A one-particle bond with moving nuclei: masses 45, 30 and 1 and charges 2/3, 2/3 and −1

In the 3D continuum (ħ = 1), three particles with masses 45, 30 and 1 and charges 2/3, 2/3 and −1 have
H = p₁²/90 + p₂²/60 + p₃²/2 + 4/(9r₁₂) − 2/(3r₁₃) − 2/(3r₂₃).
E is the bottom of the spectrum at zero total momentum.

Final and intermediate bounds are rounded outwards (lower ones down, upper ones up) unless uncertified, with their coefficients and those of P rounded in the safe direction. Gaps come from the printed bounds.

1. Trial states. Any state's mean energy bounds E from above. With R = r₁₂, take ψ² = Rⁿ exp(−r₁₃ − r₂₃ − (b − 1)R). Integrating out particle 3 leaves R the weight (3 + 3R + R²)Rⁿ⁺²e^(−bR), and a factor 1/r₁₃ replaces the bracket by 3 + 3R. Below, the integrals are in units of n!/bⁿ⁺¹. By parts, ψ = e^(−F) has ⟨pᵢ²⟩ = ⟨∇ᵢ²F⟩/2. With ⟨1/r₂₃⟩ = ⟨1/r₁₃⟩, that gives ⟨p₃²⟩ = ⟨1/r₁₃⟩ and ⟨p₁²⟩ = ⟨p₂²⟩ = ⟨2/r₁₃ + 2(b − 1)/R − n/R²⟩/4. The kinetic energy is T = (37/72)⟨1/r₁₃⟩ + (2(b − 1)⟨1/R⟩ − n⟨1/R²⟩)/144, and the net attraction is V = (4/3)⟨1/r₁₃⟩ − (4/9)⟨1/R⟩. The best dilation gives −V²/(4T). A scan up to n = 24 suggests the last of these:
n = 0, b = 1.4: the norm is 6/1.4² + 18/1.4³ + 24/1.4⁴ ≈ 15.86839, and ⟨1/r₁₃⟩ ≈ (6/1.4² + 18/1.4³)/15.86839 ≈ 0.606299 and ⟨1/R⟩ ≈ (3/1.4 + 6/1.4² + 6/1.4³)/15.86839 ≈ 0.465748.
So T ≤ 0.31416, V ≥ 0.60139 and E ≤ −0.60139²/(4·0.31416) ≤ −0.2878.
n = 2, b = 2.4: the norm is 36/2.4² + 180/2.4³ + 360/2.4⁴ ≈ 30.1215, and ⟨1/r₁₃⟩ ≈ (36/2.4² + 180/2.4³)/30.1215 ≈ 0.63977, ⟨1/R⟩ ≈ (9/2.4 + 36/2.4² + 60/2.4³)/30.1215 ≈ 0.47608 and ⟨1/R²⟩ ≈ (3 + 9/2.4 + 12/2.4²)/30.1215 ≈ 0.29326.
So T ≤ 0.33396, V ≥ 0.64143 and E ≤ −0.64143²/(4·0.33396) ≤ −0.3079.
n = 8, b = 5.2: the norm is 270/5.2² + 2970/5.2³ + 11880/5.2⁴ ≈ 47.35588, and ⟨1/r₁₃⟩ ≈ (270/5.2² + 2970/5.2³)/47.35588 ≈ 0.656893, ⟨1/R⟩ ≈ (27/5.2 + 270/5.2² + 990/5.2³)/47.35588 ≈ 0.469179 and ⟨1/R²⟩ ≈ (3 + 27/5.2 + 90/5.2²)/47.35588 ≈ 0.243279.
So T ≤ 0.35143, V ≥ 0.66733 and E ≤ −0.66733²/(4·0.35143) ≤ −0.3167.

2. Fixed nuclei, from below. Dropping p₁² and p₂² can only lower E (Brattsev and Epstein). With r₁ and r₂ for r₁₃ and r₂₃, in units of length 3/2, and since 2/3 > 0.666, E is at least 4/9 times the least value of ε + 0.666/R, where ε is the lowest level of h = −∇²/2 − 1/r₁ − 1/r₂ with centres R apart. Put ξ = (r₁ + r₂)/R, η = (r₂ − r₁)/R, x = η² and ψ = (ξ + c)^σ·e^(−pξ)P(x), with σ = 2R/(2p) − 1. Then hψ/ψ + 2p²/R² = (GP/P − f)/(2r₁r₂), where y = 1/(ξ + c),
f = σ[2pc + σ + 1 − 2(p(c² − 1) + cσ)y + (σ − 1)(c² − 1)y²] and GP = (1 − x)(p²P − 2P′ − 4xP″) + 4xP′.
By Barta's inequality, P > 0 and GP ≥ P·max f prove that h is at least −2p²/R². P comes from the power series, and a polynomial is nonnegative on [0, 1] if its coefficients' running sums are.
R = 0.92, p = 0.798: σ = 1.84/1.596 − 1 ≈ 0.15288, and c = 0.93 gives f ≤ 0.4032 − 0.0105y + 0.0175y² ≤ 0.4032 for 0 < y ≤ 1/1.93. P = 1 + 0.116x has GP − 0.4032P = 0.001604 + 0.086294064x − 0.073869264x² ≥ 0. So R²ε ≥ −1.273608.
R = 1.8, p = 1.37: σ = 3.6/2.74 − 1 ≈ 0.31387, and c = 0.9 gives f ≤ 1.187 − 0.013y + 0.041y² ≤ 1.192 for 0 < y ≤ 1/1.9. P = 1 + 0.3424x + 0.0343x² has GP − 1.192P = 0.0001 + 0.00040976x + 0.06684151x² − 0.06437767x³ ≥ 0. So R²ε ≥ −3.7538.
R = 4.1, p = 2.58: σ = 8.2/5.16 − 1 ≈ 0.58915, and c = 0.896 gives f ≤ 3.661 − 0.022y + 0.048y² ≤ 3.663 for 0 < y ≤ 1/1.896. P = 1 + 1.49x + 0.56x² + 0.09x³ has GP − 3.663P = 0.0134 + 0.023766x + 0.258268x² + 0.321822x³ − 0.599076x⁴ ≥ 0. So R²ε ≥ −13.3128.

3. Between those distances. R²ε is concave, since in units of R the operator R²h is linear in R. So it lies above its chords, and for U = ε + 0.666/R:
R ≤ 0.58: the united atom gives R²ε ≥ −2R², and U ≥ −0.852.
0.58 to 0.92: R²ε ≥ 0.352 − 1.768R, so U ≥ 0.352/R² − 1.102/R ≥ −0.863, with the minimum at R ≈ 0.639.
0.92 to 1.8: R²ε ≥ 1.319 − 2.819R, so U ≥ 1.319/R² − 2.153/R ≥ −0.879, with the minimum at R ≈ 1.23.
1.8 to 4.1: R²ε ≥ 3.728 − 4.157R, so U ≥ 3.728/R² − 3.491/R ≥ −0.818, with the minimum at R ≈ 2.14.
R ≥ 4.1: ε rises with R (Lieb and Simon), so U ≥ −13.3128/4.1² ≥ −0.792.
So E ≥ −(4/9)·0.879 = −293/750 ≥ −0.3907.

Result: −0.3907 ≤ E ≤ −0.3167. The gap is 23.4% of the trial state's total binding, 0.3167. The continuum starts with the atom of particles 1 and 3, at −(45/46)·(2/3)²/2 = −5/23. So the system is bound by at least 0.0993, against 0.0704 from n = 0. The exact fixed-nucleus curve, which guided each R and p, would give −0.360 as the lower bound (uncertified).

Second case. Three particles with masses 45, 30 and 1 and charges 0.8, 0.8 and −1 have
H = p₁²/90 + p₂²/60 + p₃²/2 + 0.64/r₁₂ − 0.8/r₁₃ − 0.8/r₂₃.

1. Trial states. The kinetic energy is T = (37/72)⟨1/r₁₃⟩ + (2(b − 1)⟨1/R⟩ − n⟨1/R²⟩)/144, and the net attraction is V = 1.6⟨1/r₁₃⟩ − 0.64⟨1/R⟩. The best dilation gives −V²/(4T). A scan up to n = 24 suggests the last of these:
n = 0, b = 1.3: the norm is 6/1.3² + 18/1.3³ + 24/1.3⁴ ≈ 20.1464, and ⟨1/r₁₃⟩ ≈ (6/1.3² + 18/1.3³)/20.1464 ≈ 0.58290 and ⟨1/R⟩ ≈ (3/1.3 + 6/1.3² + 6/1.3³)/20.1464 ≈ 0.42633.
So T ≤ 0.30133, V ≥ 0.65978 and E ≤ −0.65978²/(4·0.30133) ≤ −0.3611.
n = 3, b = 2.6: the norm is 60/2.6² + 360/2.6³ + 840/2.6⁴ ≈ 47.7399, and ⟨1/r₁₃⟩ ≈ (60/2.6² + 360/2.6³)/47.7399 ≈ 0.61496, ⟨1/R⟩ ≈ (12/2.6 + 60/2.6² + 120/2.6³)/47.7399 ≈ 0.42561 and ⟨1/R²⟩ ≈ (3 + 12/2.6 + 20/2.6²)/47.7399 ≈ 0.22149.
So T ≤ 0.32087, V ≥ 0.71154 and E ≤ −0.71154²/(4·0.32087) ≤ −0.3944.
n = 9, b = 5: the norm is 330/5² + 3960/5³ + 17160/5⁴ = 72.336, and ⟨1/r₁₃⟩ ≈ (330/5² + 3960/5³)/72.336 ≈ 0.620438, ⟨1/R⟩ ≈ (30/5 + 330/5² + 1320/5³)/72.336 ≈ 0.411413 and ⟨1/R²⟩ ≈ (3 + 30/5 + 110/5²)/72.336 ≈ 0.185247.
So T ≤ 0.33012, V ≥ 0.72939 and E ≤ −0.72939²/(4·0.33012) ≤ −0.4028.

2. Fixed nuclei, from below. With r₁ and r₂ for r₁₃ and r₂₃, in units of length 5/4, E is at least 0.64 times the least value of ε + 0.8/R, where ε is the lowest level of h = −∇²/2 − 1/r₁ − 1/r₂ with centres R apart.
R = 1, p = 0.856: σ = 2/1.712 − 1 ≈ 0.16822, and c = 0.92 gives f ≤ 0.4615 − 0.0078y + 0.0215y² ≤ 0.4633 for 0 < y ≤ 1/1.92. P = 1 + 0.134x has GP − 0.4633P = 0.001436 + 0.107368424x − 0.098186624x² ≥ 0. So R²ε ≥ −1.465472.
R = 2.5, p = 1.77: σ = 5/3.54 − 1 ≈ 0.41243, and c = 0.9 gives f ≤ 1.897 − 0.028y + 0.047y² ≤ 1.897 for 0 < y ≤ 1/1.9. P = 1 + 0.617x + 0.111x² has GP − 1.897P = 0.0019 − 0.0003497x + 0.4241856x² − 0.3477519x³ ≥ 0. So R²ε ≥ −6.2658.
R = 5.2, p = 3.13: σ = 10.4/6.26 − 1 ≈ 0.66134, and c = 0.9 gives f ≤ 4.825 + 0.043y² ≤ 4.837 for 0 < y ≤ 1/1.9. P = 1 + 2.47x + 1.44x² + 0.39x³ has GP − 4.837P = 0.0199 − 0.005947x + 0.043913x² + 4.206825x³ − 3.820791x⁴ ≥ 0. So R²ε ≥ −19.5938.

3. Between those distances. R²ε is concave, since in units of R the operator R²h is linear in R. So it lies above its chords, and for U = ε + 0.8/R:
R ≤ 0.64: the united atom gives R²ε ≥ −2R², and U ≥ −0.75.
0.64 to 1: R²ε ≥ 0.330 − 1.796R, so U ≥ 0.330/R² − 0.996/R ≥ −0.752, with the minimum at R ≈ 0.663.
1 to 2.5: R²ε ≥ 1.735 − 3.201R, so U ≥ 1.735/R² − 2.401/R ≥ −0.831, with the minimum at R ≈ 1.45.
2.5 to 5.2: R²ε ≥ 6.076 − 4.937R, so U ≥ 6.076/R² − 4.137/R ≥ −0.705, with the minimum at R ≈ 2.94.
R ≥ 5.2: ε rises with R (Lieb and Simon), so U ≥ −19.5938/5.2² ≥ −0.725.
So E ≥ −0.64·0.831 ≥ −0.5319.

Result: −0.5319 ≤ E ≤ −0.4028. The gap is 32.1% of the trial state's total binding, 0.4028. The continuum starts with the atom of particles 1 and 3, at −(45/46)·0.8²/2 = −36/115. So the system is bound by at least 0.0897, against 0.0480 from n = 0. The exact fixed-nucleus curve would give −0.458 as the lower bound (uncertified).